Bounding an observable with 2-RDM conditions: two C–N π bonds and one lone pair of carbodiimide with its N1–C and C–N3 bonds stretched to 1.60 Å

Carbodiimide (CH₂N₂, SMILES N=C=N, with its heavy atoms numbered from the left), with its N1–C and C–N3 bonds stretched from 1.20 to 1.60 Å. We keep 6 electrons in 5 localized RHF/6-31G* orbitals, and freeze the other 16. Filled in the mean field: 1 = sp(N3), 2 = π(N1–C), 3 = π(C–N3). Empty: 4 = π*(C–N3), 5 = π*(N1–C).

H = Σ h_pq E_pq + ½ Σ (pq|rs)(E_pq E_rs − δ_qr E_ps), where E_pq = a_p†a_q + b_p†b_q, and a and b annihilate up and down electrons. Our bounds are for this finite model, defined by these rounded integrals, with h_pq = h_qp, (pq|rs) = (qp|rs) = (rs|pq) and all others zero. Repulsion integrals under 2 were replaced by their mean field. All energies are in millihartree.
h11 = −2767, h22 = −1777, h33 = −2369, h44 = −1988, h55 = −1851, h12 = −52, h13 = −5, h14 = 1, h15 = −146, h23 = 1, h25 = 135, h34 = 207, h45 = −3
(11|11) = 725, (11|22) = 199, (11|33) = 523, (11|44) = 377, (11|55) = 318, (22|22) = 517, (22|33) = 222, (22|44) = 333, (22|55) = 413, (33|33) = 517, (33|44) = 413, (33|55) = 333, (44|44) = 505, (44|55) = 449, (55|55) = 505
(12|12) = 5, (13|13) = 63, (14|14) = 25, (15|15) = 43, (23|23) = 2, (24|24) = 8, (25|25) = 120, (34|34) = 120, (35|35) = 8, (45|45) = 21
(11|12) = −2, (11|14) = −3, (11|15) = 115, (11|25) = −56, (11|34) = −136, (22|12) = −11, (22|14) = 2, (22|15) = −41, (22|25) = 92, (22|34) = 62, (33|12) = 8, (33|13) = 2, (33|14) = −2, (33|15) = 51, (33|25) = −62, (33|34) = −92, (44|12) = 16, (44|14) = 2, (44|15) = −12, (44|25) = −73, (44|34) = 50, (55|12) = 15, (55|14) = 2, (55|15) = −38, (55|25) = −50, (55|34) = 73
(12|15) = −6, (12|25) = −22, (12|34) = 9, (13|14) = −37, (13|23) = 2, (13|24) = 2, (13|35) = 9, (13|45) = −12, (14|34) = 2, (14|35) = −8, (14|45) = 2, (15|25) = 3, (15|34) = −54, (23|24) = 3, (23|35) = −3, (23|45) = −5, (24|35) = −4, (24|45) = −8, (25|34) = −17, (35|45) = 7

We want two-sided bounds on A = n4 + n5, the number of electrons excited into π*(C–N3) and π*(N1–C), in the lowest singlet. Which conditions matter for it? The variational 2-RDM (two-electron reduced density matrix) lower bound, or bootstrap, is a semidefinite program. Its unknowns are the one- and two-body moments (expectation values), and it minimizes ⟨H⟩ under conditions that the true state meets. The moments that it finds, the minimizer, need not be those of any state. They can be taken real, and averaged over spin rotations. We start with the sum rules ⟨N⟩ = 6, ⟨E_pq N⟩ = 6⟨E_pq⟩ and ⟨S²⟩ = 0, and with ⟨O†O⟩ ≥ 0 for every O that removes two electrons (the P condition), adds two (Q) or moves one (G). To bound A, we minimize ⟨A⟩ or ⟨−A⟩ instead, with the ceiling ⟨H⟩ ≤ −8488.94, which is just above the energy of the trial state. At each step we try further conditions, going on to larger ones, up to a limit, if none gains much. We shortlist them by their results, and from that list keep the cheapest that narrows the range at least three quarters as much as the best. Tables also give the gain in the energy bound.

For orbital 1, say, α1 = a1†a1, β1 = b1†b1, α1′ = 1 − α1, n1 = E11, m1 = 2 − n1, S1 is its spin, and z1 and d1 project on zero and double occupation. A configuration lists the number of electrons in each orbital. We compare with a trial state, here the lowest singlet eigenvector, at −8488.948. Its main configurations, with their weights rounded down, are 22200 90.3%, 20202 3.4%, 22020 3.2%, 22110 0.83%, 12111 0.79%, 21201 0.75%. Numbers are computed in floating point unless they are called proved. Proved bounds are rounded outwards. Unproved energies and gains can be off by 1 in their last digit, as we round them so that they add up. Working uses the printed numbers, an expectation value given without working uses the unrounded moments, and a 0 may be a small number rounded.

The trial state has ⟨A⟩ = 0.1823. Adding λA to H, made Hermitian, would change its energy by λ⟨A⟩ − ½χλ² to second order, with χ = 1.25 per hartree. So actual states with a small extra energy g can shift ⟨A⟩ by about √(2χg). P, Q and G bound the energy by −8490.057, which is g = 1.117 below the ceiling, and that suggests a range of ±0.0528. Diagonalizing H + λA for all λ shows that actual singlet states within that g shift it by −0.0489 and +0.0570 at most.

Step 1. The range is 0.1376 to 0.2454, a width of 0.1078. We always look at the end that is further from the trial state's value. Here that is the upper end, the minimizer of ⟨−A⟩. We show a few of the moments, rounded, in units of 10⁻⁴. We mostly pick ones that differ a lot from the trial state's, or that A or a test below depends on.
moment | meaning | trial state | minimizer
m2 | holes in π(N1–C) | 811 | 1114
n4 | electrons in π*(C–N3) | 901 | 1235
n5 | electrons in π*(N1–C) | 922 | 1218
m3n4 | holes in π(C–N3) times electrons in π*(C–N3) | 1611 | 2192
E43 | an electron from π(C–N3) to π*(C–N3) | 939 | 1148
E43² | a pair from π(C–N3) to π*(C–N3) | −3601 | −4124
E32E54 | electrons from π(N1–C) to π(C–N3) and from π*(C–N3) to π*(N1–C) | 334 | 657
Against the trial state, the minimizer changes the terms of H that move no electrons by +22.12. Among the others, it saves most on moving a pair from π(C–N3) to π*(C–N3) (−6.28), then a pair from π(N1–C) to π*(N1–C) (−6.24), then an electron from π(C–N3) to π*(C–N3) (−3.49).

In the first two steps we search separately for broken equations ⟨[H, E_pq]⟩ = 0, and may reserve a numbered test for one of them, even if other kinds of test promise more. To find the other numbered tests, we scan thousands of simple inequalities at the minimizer, and pick a few that it breaks, favouring short ones with a large estimated gain.

(1) An eigenstate's energy doesn't change to first order when π*(C–N3) is rotated into π(C–N3), so ⟨[H, E34]⟩ = 0. We write out the commutator's largest terms, with the moments as plain numbers, and add the others last.
⟨[H, E34]⟩ = ⟨−142 E43² − 479 E43 − 139 n5 + 71 m3n4 + 121 m2 − 91 m3 + 63 E51E43 + …⟩ = −142(−0.4124) − 479(0.1148) − 139(0.1218) + 71(0.2192) + 121(0.1114) − 91(0.1201) + 63(0.1694) + (−19.57) ≈ −4.14, which is impossible.

Erdahl's T2 condition is ⟨O†O + OO†⟩ ≥ 0 for any sum O of products of a creator followed by two annihilators. The three-body terms cancel.
(2) This tests the amplitude for moving two electrons from π(N1–C) and π*(C–N3) to π(C–N3) and π*(N1–C) with the T2 operators u = a5†a3a4 and v = b2†a3b3, writing (u,v) for ⟨u†v + vu†⟩.
(u,u) = ⟨α3α4α5′ + α3′α4′α5⟩ = ⟨½ n4 − ¼ m3n4 + ¼ m3n5 − ¼ n4n5 + ⅓ S3·S4 − ⅓ S3·S5 − ⅓ S4·S5⟩ = ½(1235) − ¼(2192) + ¼(230) − ¼(282) + ⅓(−156) − ⅓(1) − ⅓(−23) ≈ 11.8
(v,v) = ⟨β2′α3β3 + β2α3′β3′⟩ = ⟨½ m2 + z3 − ½ m2m3⟩ = ½(1114) + 474 − ½(144) = 959
(u,v) = ⟨a5†b3†b2a4⟩ = ⟨⅓ E32E54 + ⅙ E52E34⟩ = ⅓(657) + ⅙(−404) ≈ 152
For O = 7u − v, (O,O) = 49(11.8) + 959 − 14(152) ≈ −591, which is impossible. The trial state gives 291.

(3) X = n4 − m3, the electrons in π(C–N3) and π*(C–N3) less 2, takes integer values, so X² ≥ X.
⟨X⟩ = ⟨n4 − m3⟩ = 1235 − 1201 = 34
⟨X²⟩ = ⟨m3 + n4 + 2 z3 + 2 d4 − 2 m3n4⟩ = 1201 + 1235 + 2(474) + 2(503) − 2(2192) = 6
⟨½X(X − 1)⟩ = ½(6) − ½(34) = −14, which is impossible. The trial state gives 3.1.

T1 is like T2, but for products of three annihilators. Three sets in braces give the orbitals for each of O's three factors. Doublet or quartet limits O to that spin. We can ask that a few orbitals have a positive reduced density matrix, with only the electron numbers and spins that the other orbitals can complete. Its higher moments are new unknowns, shared with any other condition on those orbitals. The Brillouin conditions are ⟨[H, E_pq]⟩ = 0, which holds in any eigenstate.
A condition's cost is its number of Lagrange multipliers: one for an equation or inequality, and r(r + 1)/2 for each spin block with r rows, which makes 1000 for P, Q and G.
To search for good orbitals for a type of condition, we estimate the gains of many choices for the end that we look at, solve with up to three of the most promising, and list the best for that end. Other candidates may just take the orbitals of a numbered test. In all we solve with 14 conditions, and list 9.
condition | cost | energy gain | least ⟨A⟩ | greatest ⟨A⟩ | width
(3) alone | 1 | 0.056 | 0.1383 | 0.2429 | 0.1046
(2) alone | 1 | 0.115 | 0.1395 | 0.2414 | 0.1019
(1) alone | 1 | 0.000 | 0.1379 | 0.2450 | 0.1071
Brillouin conditions | 10 | 0.000 | 0.1381 | 0.2446 | 0.1065
density matrix of {3,4} | 15 | 0.056 | 0.1383 | 0.2428 | 0.1045
T1 on {3}{4,5}{2,3,4} | 51 | 0.120 | 0.1397 | 0.2410 | 0.1013
(2) for every choice of orbitals | 120 | 0.115 | 0.1395 | 0.2414 | 0.1019
T2 on {3,4}†{1,2}{1,2,5} | 157 | 0.231 | 0.1420 | 0.2376 | 0.0956
quartet T2 on {2,3,4}†{2,4,5}{3,4,5} | 171 | 0.194 | 0.1415 | 0.2389 | 0.0974
The Brillouin conditions close 0% of the energy gap, and 1% of the range. We keep T2 on {3,4}†{1,2}{1,2,5}.

Step 2. We look at the upper end, the minimizer of ⟨−A⟩.
moment | meaning | trial state | minimizer
m2 | holes in π(N1–C) | 811 | 1077
n4 | electrons in π*(C–N3) | 901 | 1195
n5 | electrons in π*(N1–C) | 922 | 1181
m3n4 | holes in π(C–N3) times electrons in π*(C–N3) | 1611 | 2111
E52² | a pair from π(N1–C) to π*(N1–C) | −3680 | −4140

(4) This tests the amplitude for moving a pair from π*(C–N3) to π*(N1–C) with the T2 operators u = b5†a3a4, v = b2†a3a4 and w = b4†a3a5.
(u,u) = ⟨α3α4β5′ + α3′α4′β5⟩ = ⟨½ n4 − ¼ m3n4 + ¼ m3n5 − ¼ n4n5 + ⅓ S3·S4 + ⅓ S3·S5 + ⅓ S4·S5⟩ = 2
(v,v) = ⟨β2′α3α4 + β2α3′α4′⟩ = ⟨½ m3 − ¼ m2m3 + ¼ m2n4 − ¼ m3n4 + ⅓ S2·S3 + ⅓ S2·S4 + ⅓ S3·S4⟩ = 6
(w,w) = ⟨α3β4′α5 + α3′β4α5′⟩ = ⟨½ n5 + ¼ m3n4 − ¼ m3n5 − ¼ n4n5 + ⅓ S3·S4 + ⅓ S3·S5 + ⅓ S4·S5⟩ = 941
(u,v) = ⟨b5†b2α3′ − b5†b2α4⟩ = ⟨⅓ E52m3 − ⅓ E52n4 − ⅙ E53E32 − ⅙ E42E54⟩ = −3
(u,w) = ⟨−a5†b5†b4a4⟩ = ⟨−½ E54²⟩ = −43
(v,w) = ⟨−a4†b4†b2a5⟩ = ⟨−½ E42E45⟩ = −22
For O = 20u + 10v + w, (O,O) = 400(2) + 100(6) + 941 + 400(−3) + 40(−43) + 20(−22) = −1019, which is impossible. The trial state gives 827.

Braces limit O to some orbitals. The stability condition is ⟨[O†, [H, O]]⟩ ≥ 0 for every combination O of the E_pq, which keeps N and S and so can't lower the energy.
We solve with 19 conditions, and list 10. From a long list like this one we also drop some at random, but never the best of all for that end.
condition | cost | energy gain | least ⟨A⟩ | greatest ⟨A⟩ | width
(4) alone | 1 | 0.013 | 0.1424 | 0.2374 | 0.0950
(4) with any coefficients | 6 | 0.013 | 0.1424 | 0.2374 | 0.0950
Brillouin conditions | 10 | 0.006 | 0.1425 | 0.2367 | 0.0942
T2 on {1,2} | 39 | 0.000 | 0.1420 | 0.2376 | 0.0956
quartet T1 | 55 | 0.000 | 0.1420 | 0.2376 | 0.0956
T1 on {1,2,4,5} | 220 | 0.087 | 0.1441 | 0.2348 | 0.0907
T2 on {1,2,4,5}†{4}{1,3,4} | 246 | 0.032 | 0.1425 | 0.2361 | 0.0936
stability condition | 325 | 0.000 | 0.1420 | 0.2376 | 0.0956
density matrix of {1,2,3,5} | 475 | 0.355 | 0.1504 | 0.2240 | 0.0736
T2 on {1,2,4,5}†{3,4}{1,3,4} | 606 | 0.145 | 0.1448 | 0.2319 | 0.0871
We keep the density matrix of {1,2,3,5}.

Step 3. We look at the upper end, the minimizer of ⟨−A⟩.
moment | meaning | trial state | minimizer
m3 | holes in π(C–N3) | 897 | 1105
n4 | electrons in π*(C–N3) | 901 | 1112
n5 | electrons in π*(N1–C) | 922 | 1128
E43² | a pair from π(C–N3) to π*(C–N3) | −3601 | −3949
E52² | a pair from π(N1–C) to π*(N1–C) | −3680 | −4034

T2′ extends T2 by letting each of its two squares add its own single annihilators, on any of the same orbitals, to O.
We solve with 23 conditions, and list 10.
condition | cost | energy gain | least ⟨A⟩ | greatest ⟨A⟩ | width
Brillouin conditions | 10 | 0.001 | 0.1508 | 0.2234 | 0.0726
quartet T2 on {3,4}†{3,4}{1,2,4,5} | 105 | 0.011 | 0.1508 | 0.2235 | 0.0727
T1 on {2,3,4,5} | 220 | 0.014 | 0.1507 | 0.2233 | 0.0726
quartet T2 on {1,2,5}†{3,4}{1,2,4,5} | 231 | 0.150 | 0.1548 | 0.2170 | 0.0622
T1 on {2,4}{3,4}{1,2,3,5} | 281 | 0.029 | 0.1511 | 0.2226 | 0.0715
quartet T2 on {2,3,4,5} | 300 | 0.028 | 0.1511 | 0.2226 | 0.0715
density matrices of {1,2,4}, {1,3,4}, {1,4,5} and {2,3,4} | 364 | 0.011 | 0.1507 | 0.2234 | 0.0727
all of T1 | 875 | 0.170 | 0.1555 | 0.2161 | 0.0606
T2′ on {1,2,4,5}†{3,4}{1,3,4,5} | 1921 | 0.148 | 0.1547 | 0.2171 | 0.0624
T2 on {1,2,3,4}†{1,3,4,5}{1,2,3,4,5} | 5476 | 0.195 | 0.1564 | 0.2148 | 0.0584
We keep quartet T2 on {1,2,5}†{3,4}{1,2,4,5}.

Step 4. We look at the upper end, the minimizer of ⟨−A⟩.
moment | meaning | trial state | minimizer
m3 | holes in π(C–N3) | 897 | 1069
n4 | electrons in π*(C–N3) | 901 | 1077
n5 | electrons in π*(N1–C) | 922 | 1093
m3n4 | holes in π(C–N3) times electrons in π*(C–N3) | 1611 | 1919
E52² | a pair from π(N1–C) to π*(N1–C) | −3680 | −3974

(5) This tests the amplitude for moving two electrons from π(N1–C) and π*(N1–C) to π*(C–N3) with the T1 operators u = a3a4b4, v = b1a4a5 and w = a2a3b5.
(u,u) = ⟨α3α4β4 + α3′α4′β4′⟩ = ⟨½ m3 + d4 − ½ m3n4⟩ = ½(1069) + 429 − ½(1919) = 4
(v,v) = ⟨β1α4α5 + β1′α4′α5′⟩ = ⟨½ m1 − ¼ m1n4 − ¼ m1n5 + ¼ n4n5 − ⅓ S1·S4 − ⅓ S1·S5 + ⅓ S4·S5⟩ = ½(128) − ¼(132) − ¼(144) + ¼(221) − ⅓(10) − ⅓(−75) + ⅓(−25) ≈ 64
(w,w) = ⟨α2α3β5 + α2′α3′β5′⟩ = ⟨½ n5 + ¼ m2m3 − ¼ m2n5 − ¼ m3n5 + ⅓ S2·S3 − ⅓ S2·S5 − ⅓ S3·S5⟩ = ½(1093) + ¼(100) − ¼(1819) − ¼(221) + ⅓(−13) − ⅓(−76) − ⅓(9) = 79.5
(u,v) = ⟨−a5†b1†b4a3⟩ = ⟨−⅙ E13E54 − ⅓ E53E14⟩ = −⅙(30) − ⅓(20) ≈ −11.7
(u,w) = ⟨−a4†b4†b5a2⟩ = ⟨−½ E42E45⟩ = −½(30) = −15
(v,w) = 0
For O = 6u + v + w, (O,O) = 36(4) + 64 + 79.5 + 12(−11.7) + 12(−15) + 2(0) ≈ −33, which is impossible. The trial state gives 70.

A triangle inequality says that the probabilities of an occupation pattern on three spin orbitals and of its opposite have a nonnegative sum.
We solve with 15 conditions, and list 9.
condition | cost | energy gain | least ⟨A⟩ | greatest ⟨A⟩ | width
(5) with any coefficients | 6 | 0.004 | 0.1549 | 0.2169 | 0.0620
Brillouin conditions | 10 | 0.002 | 0.1552 | 0.2165 | 0.0613
T1 on {1,3}{2,4}{4,5} | 126 | 0.014 | 0.1552 | 0.2164 | 0.0612
T2 on {1,2}†{2,3}{4,5} | 172 | 0.001 | 0.1548 | 0.2170 | 0.0622
T1 on {2,3,4,5} | 220 | 0.010 | 0.1550 | 0.2164 | 0.0614
all triangle inequalities | 240 | 0.000 | 0.1548 | 0.2170 | 0.0622
stability condition | 325 | 0.000 | 0.1548 | 0.2170 | 0.0622
T2′ on {3,4,5}†{4}{1,3,5} | 396 | 0.004 | 0.1549 | 0.2169 | 0.0620
density matrix of {1,3,4,5} | 475 | 0.229 | 0.1641 | 0.2032 | 0.0391
We keep the density matrix of {1,3,4,5}.

For comparison, we add whole conditions to P, Q and G in place of ours.
condition | cost | energy gap | width | width with the Brillouin conditions too
all of T1 | 875 | 0.473 | 0.0701 | 0.0693
all of T2′ | 10455 | 0.021 | 0.0170 | 0.0168

For the conditions that we kept, the Lagrange multipliers write A and −A as constants plus terms with nonnegative expectation values (sum-of-squares certificates, too long to print). Rounding them and the trial state, checking in exact arithmetic and rounding the result outwards proves 0.1640 ≤ ⟨A⟩ ≤ 0.2033.